Model of an ion on its first red and second blue sidebands with a Kerr term: lowest level of a sector

A doublet (σz = ±1, σ₊ = σ₋† = |↑⟩⟨↓|) couples to an untruncated oscillator a. In units of a's quantum,
H = a†a + 0.1σz + 0.25a†²a² + (aσ₊ + a†σ₋) + 0.3(a†²σ₊ + a²σ₋).
Enclose the lowest energy E among the states that H connects to |0,↓⟩ (no quanta).

Bounds are rounded outwards (lower ones down, upper ones up). Gaps, misses and percentage errors come from the printed numbers.

aσ₊ annihilates |0,↓⟩, and a†²σ₊ and a†σ₋ alternately generate |0,↓⟩, |2,↑⟩, |3,↓⟩, |5,↑⟩, |6,↓⟩, …. In this chain d(n) = ⟨n|H|n⟩ and β(n) = ⟨n−1|H|n⟩², counting sites from 0.
|3j,↓⟩: d(2j) = 3j − 0.1 + 0.25(3j)(3j−1) = 2.25j² + 2.25j − 0.1, β(2j) = 3j.
|3j+2,↑⟩: d(2j+1) = (3j+2) + 0.1 + 0.25(3j+2)(3j+1) = 2.25j² + 5.25j + 2.6, β(2j+1) = 0.09(3j+2)(3j+1).
Thus d = −0.1, 2.6, 4.4, 10.1, 13.4, 22.1, 26.9, 38.6, … and β = 0, 0.18, 3, 1.8, 6, 5.04, 9, 9.9, ….

For any weight q > 0, a link can lower the energy by at most qψ(n)² + (β/q)ψ(n−1)², by a completed square. So H ≥ diag R, with R(n) = d(n) − q(n) − β(n+1)/q(n+1) and q(0) = 0. The weights q(2j) = 3j and q(2j+1) = 0.9(3j+2) give
R(2j) = 2.25j² + 2.25j − 0.1 − 3j − 0.1(3j+1) = 2.25j² − 1.05j − 0.2,
R(2j+1) = 2.25j² + 5.25j + 2.6 − 0.9(3j+2) − 1 = 2.25j² + 2.55j − 0.2.
So R = −0.2, −0.2, 1, 4.6, 6.7, … and E ≥ R(0) = −0.2.

Now keep sites 0 to 3 exact. For the tail, q(2j) = 1.25(3j) and q(2j+1) = 1.25(3j+2) give
R(2j) = 2.25j² + 2.25j − 0.1 − 1.25(3j) − 0.072(3j+1) = 2.25j² − 1.716j − 0.172,
R(2j+1) = 2.25j² + 5.25j + 2.6 − 1.25(3j+2) − 0.8 = 2.25j² + 1.5j − 0.7.
Beyond site 3, R(n) ≥ R(4) = 5.396 ≥ x = −0.1857, so there the pivots of H − x, eliminated inwards by p(n) = d(n) − x − β(n+1)/p(n+1), are at least q(n). From q(4) = 7.5, rounding down:
p(3): 10.2857 − 6/7.5 → 9.4857
p(2): 4.5857 − 1.8/9.4857 → 4.3959
p(1): 2.7857 − 3/4.3959 → 2.1032
p(0): 0.0857 − 0.18/2.1032 → 0.0001
All are positive, so E ≥ −0.1857. The state ψ = (100, −20, 8, −1) has Σψ² = 10465 and Σdψ² = −1000 + 1040 + 281.6 + 10.1 = 331.7, and the links subtract 2(2000√0.18 + 160√3 + 8√1.8) ≥ 2272.7, so ⟨H⟩ ≤ (331.7 − 2272.7)/10465 ≤ −0.1854.

The coupling lowers the level by S = d(0) − E ≈ 0.0855. Each row is a separate certificate, whose pivots keep more digits than the worked ones.
last site kept | lower (pivots) | upper (chain cut there) | gap/S | time
1 | −0.191 | −0.165 | 0.30 | 5 ms
2 | −0.1862 | −0.1845 | 0.020 | 5 ms
3 | −0.185588 | −0.185498 | 0.0011 | 3 ms
4 | −0.1855474 | −0.1855454 | 2.3e-5 | 4 ms
5 | −0.185546341 | −0.185546309 | 3.7e-7 | 3 ms

The bound −0.2 misses by 17% of S, of which 54% is ⟨R⟩ − R(0) and 46% the dropped squares. Uncertified, ⟨a†a⟩ ≈ 0.0963 and ⟨σz⟩ ≈ −0.922.

Second-order perturbation theory about site 0 gives −0.1 − 0.18/2.7 ≈ −0.16667, which is too high by 22% of S. Fourth order adds (0.18/2.7²)(0.18/2.7 − 3/4.5) ≈ −0.01481, and the sum, −0.18148, is too high by 4.8% of S.

With the couplings scaled by λ, new round weights, and the miss and S taken from each row's upper bound:
λ | bound from the least R | E | its miss/S
0.25 | −0.104500 | [−0.104226, −0.104225] | 6.5%
0.5 | −0.118000 | [−0.117648, −0.117647] | 2.0%
1.5 | −0.525 | [−0.383, −0.382] | 51%
2 | −1.800 | [−0.921, −0.920] | 107%
3 | −4.30 | [−2.88, −2.87] | 52%